The spectral gap from a supersymmetric partner

(a) On the line let W = −(1/2)e^(−2x) − e^(−x) + 6 and H₋ = −d²/dx² + W² − W′. Its gap Δ is the slowest relaxation rate of the diffusion dX = −2W(X)dt + √2·dB. Bound Δ.
(b) As in (a), with W = −(3/2)e^(−2x) − e^(−x) + 6.

Bounds are rounded outwards (lower ones down, upper ones up). Percentages come from the rounded numbers as printed.

(a) With Q = d/dx + W, H₋ = Q†Q annihilates the normalizable exp(−∫W). QQ† has the same spectrum without that zero, so Δ is the lowest level of H = QQ† = −d²/dx² + V, with V = W² + W′. Put y = e^(−x) > 0, so that y′ = −y and V = y⁴/4 + y³ − 4y² − 11y + 36.

The Bakry–Émery bound Δ ≥ inf 2W′ says nothing, as 2W′ = 2y² + 2y gets down to 0.

For real w(x), integrating ‖ψ′ + wψ‖² by parts gives H = A†A + U, with A = d/dx + w and U = V + w′ − w². As A†A ≥ 0, Δ ≥ inf U, and a number lies under U if the difference can be written with no negative term.

With w = ay², U = (1/4 − a²)y⁴ + y³ − (2a + 4)y² − 11y + 36, and inf U is largest near a = −0.179. For w = −y²/4,
  w′ = y²/2 and w² = y⁴/16
  U = 3y⁴/16 + y³ − 7y²/2 − 11y + 36
  U − 75/8 = 3y⁴/16 + y³ − 7y²/2 − 11y + 213/8 = y(y − 7/3)²(3y/16 + 15/8) + (203/48)(y − 509/203)² + 353/9744 ≥ 0
so Δ ≥ 75/8 > 9.37.

With w = by² + a, U = (1/4 − b²)y⁴ + y³ − (2ab + 2b + 4)y² − 11y + 36 − a², and inf U is largest near a = 2.32 and b = −0.500. For w = 5/2 − y²/2,
  w′ = y² and w² = y⁴/4 − 5y²/2 + 25/4
  U = y³ − y²/2 − 11y + 119/4
  U − 41/3 = y³ − y²/2 − 11y + 193/12 = (y − 2)²(y + 1/2) + 3(y − 13/6)² ≥ 0
so Δ ≥ 41/3 > 13.66.

No orthogonality is needed for an upper bound on the partner. Take ψ = φ = y⁶ e^(−3y), so that ψ′/φ = 3y − 6. Averaging over the normalized φ², ⟨yⁿ⁺¹⟩/⟨yⁿ⟩ = (n + 12)/6, so ⟨y⟩ = 2, ⟨y²⟩ = 13/3, ⟨y³⟩ = 91/9 and ⟨y⁴⟩ = 455/18. Then
  kinetic = ⟨9y² − 36y + 36⟩ = 39 − 72 + 36 = 3
  potential = ⟨y⁴/4 + y³ − 4y² − 11y + 36⟩ = 455/72 + 91/9 − 52/3 − 22 + 36 = 943/72
and Δ ≤ 3 + 943/72 = 1159/72 < 16.10.

So 13.66 ≤ Δ ≤ 16.10, a gap of 15% of Δ itself. Numerically (uncertified) Δ ≈ 15.997. On the same scale the lower bounds 9.37 and 13.66 miss it by 41% and 15%, and the upper by 0.64%.

(b) Put y = e^(−x) > 0, so that y′ = −y and V = 9y⁴/4 + 3y³ − 14y² − 11y + 36.

The Bakry–Émery bound Δ ≥ inf 2W′ says nothing, as 2W′ = 6y² + 2y gets down to 0.

With w = ay², U = (9/4 − a²)y⁴ + 3y³ − (2a + 14)y² − 11y + 36, and inf U is largest near a = −0.422. For w = −y²/2,
  w′ = y² and w² = y⁴/4
  U = 2y⁴ + 3y³ − 13y² − 11y + 36
  U − 41/4 = 2y⁴ + 3y³ − 13y² − 11y + 103/4 = y(y − 3/2)²(2y + 9) + (19/2)(y − 125/76)² + 31/608 ≥ 0
so Δ ≥ 41/4 = 10.25.

With w = by² + a, U = (9/4 − b²)y⁴ + 3y³ − (2ab + 2b + 14)y² − 11y + 36 − a², and inf U is largest near a = 2.90 and b = −1.50. For w = 3 − 3y²/2,
  w′ = 3y² and w² = 9y⁴/4 − 9y² + 9
  U = 3y³ − 2y² − 11y + 27
  U − 127/8 = 3y³ − 2y² − 11y + 89/8 = (y − 4/3)²(3y + 4) + 2(y − 17/12)² ≥ 0
so Δ ≥ 127/8 > 15.87.

Take ψ = φ = y⁸ e^(−6y), so that ψ′/φ = 6y − 8. Averaging over the normalized φ², ⟨yⁿ⁺¹⟩/⟨yⁿ⟩ = (n + 16)/12, so ⟨y⟩ = 4/3, ⟨y²⟩ = 17/9, ⟨y³⟩ = 17/6 and ⟨y⁴⟩ = 323/72. Then
  kinetic = ⟨36y² − 96y + 64⟩ = 68 − 128 + 64 = 4
  potential = ⟨9y⁴/4 + 3y³ − 14y² − 11y + 36⟩ = 323/32 + 17/2 − 238/9 − 44/3 + 36 = 3883/288
and Δ ≤ 4 + 3883/288 = 5035/288 < 17.49.

So 15.87 ≤ Δ ≤ 17.49, a gap of 9.3% of Δ itself. Numerically (uncertified) Δ ≈ 17.370. On the same scale the lower bounds 10.25 and 15.87 miss it by 41% and 8.6%, and the upper by 0.69%.